Which solvable potential comes closest to the Cornell potential for bottom–charm mesons?

In the continuum in three dimensions, H = −0.4∇² + V(r), in GeV and GeV⁻¹, for a reduced mass of 1.25, with V(r) = −0.6/r + 0.15r. With n radial nodes, bound the levels (n = 2, ℓ = 1), (n = 0, ℓ = 4), (n = 3, ℓ = 0) and (n = 0, ℓ = 6) by pointwise comparison with solvable potentials. Errors, in brackets, are relative to the kinetic energy.

Bounds are rounded outwards (lower ones down, upper ones up). Errors and the gap come from the printed numbers.

Let U be V plus the centrifugal term. If U − W ≥ c everywhere, min–max puts each level above c plus W's level, and U − W ≤ c puts it below. Each c is proved in interval arithmetic, for rounded parameters. Only some of the forms tried are listed. On each side the last is the best, leaving aside any that barely improves on a simpler one. Errors are measured from the middle of the node count's interval.

For n = 2, ℓ = 1, U = −0.6/r + 0.15r + 0.8/r², and a validated node count gives 1.1321 < E < 1.1322, with a kinetic energy near 0.488.
- The Coulomb form, W = 0.4[s(s − 1)/r² − b/r], has the level 0.4[−b²/(2n + 2s)²]. With s = 2 and b = 7.76: W = 0.8/r² − 3.104/r and U − W ≥ 1.2257, tightest at r ≈ 4.1. Adding 0.4[−(7.76/8)²] ≈ −0.3764 gives E ≥ 0.849 (58%).
- The Pöschl–Teller form, W = 0.4[α²s(s − 1)/sinh²(αr) − α²b(b + 1) sech²(αr)], has the level 0.4[−α²(b − s − 2n)²] if b > s + 2n. With α = 0.15, s = 1.55 and b = 13.2: W = 0.0076725/sinh²(0.15r) − 1.68696 sech²(0.15r) and U − W ≥ 1.6308, tightest at r ≈ 1.3 and 6.7. Adding 0.4[−(0.15·7.65)²] ≈ −0.5267 gives E ≥ 1.104 (5.8%).
- From below, the search found no gain from moving s away from 2 in the Coulomb form.
- The oscillator form, W = 0.4[s(s − 1)/r² + b²r²], has the level 0.4[b(4n + 2s + 1)]. With s = 2 and b = 0.189: W = 0.8/r² + 0.0142884r² and U − W ≤ 0.286, tightest at r ≈ 5.9. Adding 0.4[0.189·13] ≈ 0.9828 gives E ≤ 1.269 (28%).
- The trigonometric Rosen–Morse form, W = 0.4[s(s − 1)α²/sin²(αr) − bα cot(αr)], has the level 0.4[−b²/(2n + 2s)² + α²(n + s)²] inside a wall at π/α. With α = 0.25, s = 2.74 and b = 5.75: W = 0.11919/sin²(0.25r) − 0.575 cot(0.25r) and U − W ≤ 0.7535, tightest at r ≈ 1.5 and 6.9. Adding 0.4[1.185² − (5.75/9.48)²] ≈ 0.41453 gives E ≤ 1.169 (7.6%).
- From above, the search found no gain from moving s away from 2 in the oscillator form.
The gap is 13%. This is how far the two best curves lie from U:
r | 0.91 | 2.2 | 6.1 | 7.6 | 8.9
probability inside r | 2% | 15% | 49% | 86% | 98%
Pöschl–Teller, below | 0.0591 | 0.0396 | 0.0042 | 0.0083 | 0.0532
trigonometric Rosen–Morse, above | 0.1696 | 0.0294 | 0.0085 | 0.0081 | 0.1060

For n = 0, ℓ = 4, U = −0.6/r + 0.15r + 8/r², and a validated node count gives 1.08356 < E < 1.08357, with a kinetic energy near 0.445.
- Coulomb, with s = 5 and b = 10.3: W = 8/r² − 4.12/r and U − W ≥ 1.4532, tightest at r ≈ 4.8. Adding 0.4[−(10.3/10)²] ≈ −0.4244 gives E ≥ 1.028 (12%).
- Pöschl–Teller, with α = 0.11, s = 4.52 and b = 18.7: W = 0.077006336/sinh²(0.11r) − 1.7830076 sech²(0.11r) and U − W ≥ 2.05462, tightest at r ≈ 3.7. Adding 0.4[−(0.11·14.18)²] ≈ −0.97319 gives E ≥ 1.0814 (0.49%).
- Oscillator, with s = 5 and b = 0.203: W = 8/r² + 0.0164836r² and U − W ≤ 0.219, tightest at r ≈ 5.2. Adding 0.4[0.203·11] ≈ 0.8932 gives E ≤ 1.113 (6.6%).
- Trigonometric Rosen–Morse, with α = 0.2, s = 6 and b = 9.7: W = 0.48/sin²(0.2r) − 0.776 cot(0.2r) and U − W ≤ 0.7714, tightest at r ≈ 3.6 and 6.0. Adding 0.4[1.2² − (9.7/12)²] ≈ 0.31464 gives E ≤ 1.0861 (0.57%).

For n = 3, ℓ = 0, U = −0.6/r + 0.15r, and a validated node count gives 1.2277 < E < 1.2278, with a kinetic energy near 0.536.
- Pöschl–Teller, with α = 0.23, s = 0.61 and b = 9.7: W = −0.005033964/sinh²(0.23r) − 2.1961964 sech²(0.23r) and U − W ≥ 1.2842, tightest at r ≈ 0.31 and 6.6. Adding 0.4[−(0.23·3.09)²] ≈ −0.2020 gives E ≥ 1.082 (27%).
- Oscillator, with s = 1 and b = 0.177: W = 0.0125316r² and U − W ≤ 0.3533, tightest at r ≈ 6.6. Adding 0.4[0.177·15] ≈ 1.0620 gives E ≤ 1.416 (35%).
- Trigonometric Rosen–Morse, with α = 0.27, s = 1.61 and b = 4.15: W = 0.028638036/sin²(0.27r) − 0.4482 cot(0.27r) and U − W ≤ 0.7908, tightest at r ≈ 0.79 and 7.5. Adding 0.4[1.2447² − (4.15/9.22)²] ≈ 0.5387 gives E ≤ 1.330 (19%).

For n = 0, ℓ = 6, U = −0.6/r + 0.15r + 16.8/r², and a validated node count gives 1.39243 < E < 1.39244, with a kinetic energy near 0.529.
- Coulomb, with s = 7 and b = 16: W = 16.8/r² − 6.4/r and U − W ≥ 1.8654, tightest at r ≈ 6.2. Adding 0.4[−(16/14)²] ≈ −0.52245 gives E ≥ 1.342 (9.5%).
- Pöschl–Teller, with α = 0.085, s = 6.44 and b = 27.4: W = 0.101247104/sinh²(0.085r) − 2.2488824 sech²(0.085r) and U − W ≥ 2.66103, tightest at r ≈ 4.9. Adding 0.4[−(0.085·20.96)²] ≈ −1.26964 gives E ≥ 1.3913 (0.21%).
- Oscillator, with s = 7 and b = 0.177: W = 16.8/r² + 0.0125316r² and U − W ≤ 0.3533, tightest at r ≈ 6.6. Adding 0.4[0.177·15] ≈ 1.0620 gives E ≤ 1.416 (4.5%).
- Trigonometric Rosen–Morse, with α = 0.15, s = 8.79 and b = 17.1: W = 0.6162669/sin²(0.15r) − 1.026 cot(0.15r) and U − W ≤ 1.07707, tightest at r ≈ 5.2 and 7.8. Adding 0.4[1.3185² − (17.1/17.58)²] ≈ 0.31692 gives E ≤ 1.3940 (0.30%).

By these comparisons, the step from (n = 0, ℓ = 4) up to (n = 2, ℓ = 1) is between 0.017 and 0.088, which proves their order.